Ground-state energy of soft matter in 3 dimensions with the flat-topped repulsion exp(−(r/1.3)⁶)

Identical classical particles lie in 3 dimensions at mean density 1, with the pair energy v(r) = exp(−(r/1.3)⁶). They may coincide. Bound e₀, the infimum of the energy per particle e over all periodic configurations, with any cell and any number of particles in it.

Bounds are rounded outwards (lower ones down, upper ones up). Unless stated otherwise, gaps come from the printed bounds, and shares of the gap are rounded so that they add up.

Poisson summation gives, for any smooth and rapidly falling radial h,
e = [ĥ(0) − h(0)]/2 + ½ Σ n (v − h)(r) + ½ Σ m ĥ(k),
where n is the mean number of partners at distance r, m ≥ 0 is the Bragg intensity at |k| > 0 (1 for each reciprocal vector of a lattice), and transforms use exp(−2πik·x). The first term is Cohn and Kumar's bound if h ≤ v and ĥ ≥ 0. Numerically v̂(0) = 8.156, and v̂ dips to −0.44 at k = 0.71, so h = v isn't allowed. The bcc crystal has its first Bragg shell at 1.122, and putting that at the dip would take (1.122/0.71)³ = 3.9 particles per site.

The best trial crystal from a wider scan, and four of its rivals, with each pair on a site costing v(0) = 1. Both v and e use the unrounded r, and e covers all shells, with the tail bounded.
crystal | per site | first three r (n) on other sites | v(r) | e, at most
fcc | 3 | 1.619 (36), 2.289 (18), 2.804 (72) | 0.0240, <10⁻¹², <10⁻¹² | 1.4323
ideal hcp | 3 | 1.619 (36), 2.289 (18), 2.644 (6) | 0.0240, <10⁻¹², <10⁻¹² | 1.4323
bcc | 3 | 1.574 (24), 1.817 (18), 2.57 (36) | 0.0430, 0.000577, <10⁻¹² | 1.522
fcc | 4 | 1.782 (48), 2.52 (24), 3.086 (96) | 0.00132, <10⁻¹², <10⁻¹² | 1.532
ideal hcp | 4 | 1.782 (48), 2.52 (24), 2.91 (8) | 0.00132, <10⁻¹², <10⁻¹² | 1.532
Thick alternating slabs of two crystals do better: fcc with 4 per site (volume 0.86 per particle, e ≤ 1.6782) and fcc with 3 per site (volume 1.07 per particle, e ≤ 1.2518). The lever rule gives them 1/3 and 2/3 of the particles, so e₀ ≤ 1.3940.

A certificate of degree 3. With x = 0.4πr² and y = πk²/0.4, the transform takes x, x², x³ times e⁻ˣ to 1.5 − y, 3.75 − 5y + y², 13.125 − 26.25y + 10.5y² − y³ times 0.4^(−3/2) e⁻ʸ. So
h = (0.999 + 0.123x + 0.0386x² − 0.0358x³) e⁻ˣ has
ĥ = 0.4^(−3/2) (0.858375 + 0.62375y − 0.3373y² + 0.0358y³) e⁻ʸ.
Interval arithmetic proves h ≤ v and ĥ ≥ 0. It's nearly tight at r = 0 (v = 1.000, h = 0.9990), r = 1.68 (v = 0.009486, h = 0.009325) and k = 0.82 (ĥ = 0.00036). With ĥ(0) = 3.3930 it gives e₀ ≥ 1.19.

Higher degrees, verified in the same way, with the best of five widths. Gaps are relative to the upper bound. The shells (uncertified) are the first with a weight over 0.001 in the relaxed optimum, the cheapest n, m ≥ 0 that obey Poisson's formula to that degree. No configuration need have them.
degree | x/πr² | r (n) | k (m) | lower bound | gap | seconds (for that width)
3 | 0.4 | 0 (1.99), 1.682 (45.8) | 0.816 (16.2) | 1.204 | 14% | 0.04
7 | 0.4 | 0 (2.18), 1.684 (43.3), 2.843 (113) | 0.778 (13.6), 1.332 (43.8) | 1.284 | 7.9% | 0.06
15 | 0.4 | 0 (2.21), 1.684 (43), 2.765 (82.4) | 0.774 (13.4), 1.272 (25.9) | 1.293 | 7.2% | 0.09
27 | 0.6 | 0 (2.21), 1.684 (43), 2.759 (79.9) | 0.774 (13.4), 1.269 (24.9) | 1.2940 | 7.2% | 0.2
41 | 1 | 0 (2.21), 1.684 (43), 2.76 (79.8) | 0.774 (13.4), 1.268 (24.9) | 1.2940 | 7.2% | 0.3
So 1.2940 ≤ e₀ ≤ 1.3940.

The gap, from unrounded values, shell by shell in the best trial state (within a slab, m is multiplied by its density):
crystal, per site | shell | n or m | share of gap
fcc, 4 | r = 0 | 3 | under 0.1%
fcc, 4 | r = 1.694 | 48 | 0.5%
fcc, 4 | k = 0.723 | 9.3 | 13.1%
fcc, 4 | k = 0.835 | 6.98 | 6.0%
fcc, 3 | r = 0 | 2 | under 0.1%
fcc, 3 | r = 1.656 | 36 | 7.5%
fcc, 3 | k = 0.74 | 7.48 | 8.6%
fcc, 3 | k = 0.854 | 5.61 | 14.3%
The density difference between the slabs, which is intensity near k = 0, supplies 19.1%. Farther shells supply 30.9%.

The last h also proves e₀ ≥ 1.794ρ − 0.5 at every density ρ. If no two particles are closer than r₀, h ≤ v is only needed beyond it, and degree 41 gives e ≥ 1.3077 for r₀ = 0.1, e ≥ 1.3550 for r₀ = 0.2 and e ≥ 1.4742 for r₀ = 0.3. So no configuration that keeps all particles 0.3 apart can reach e₀.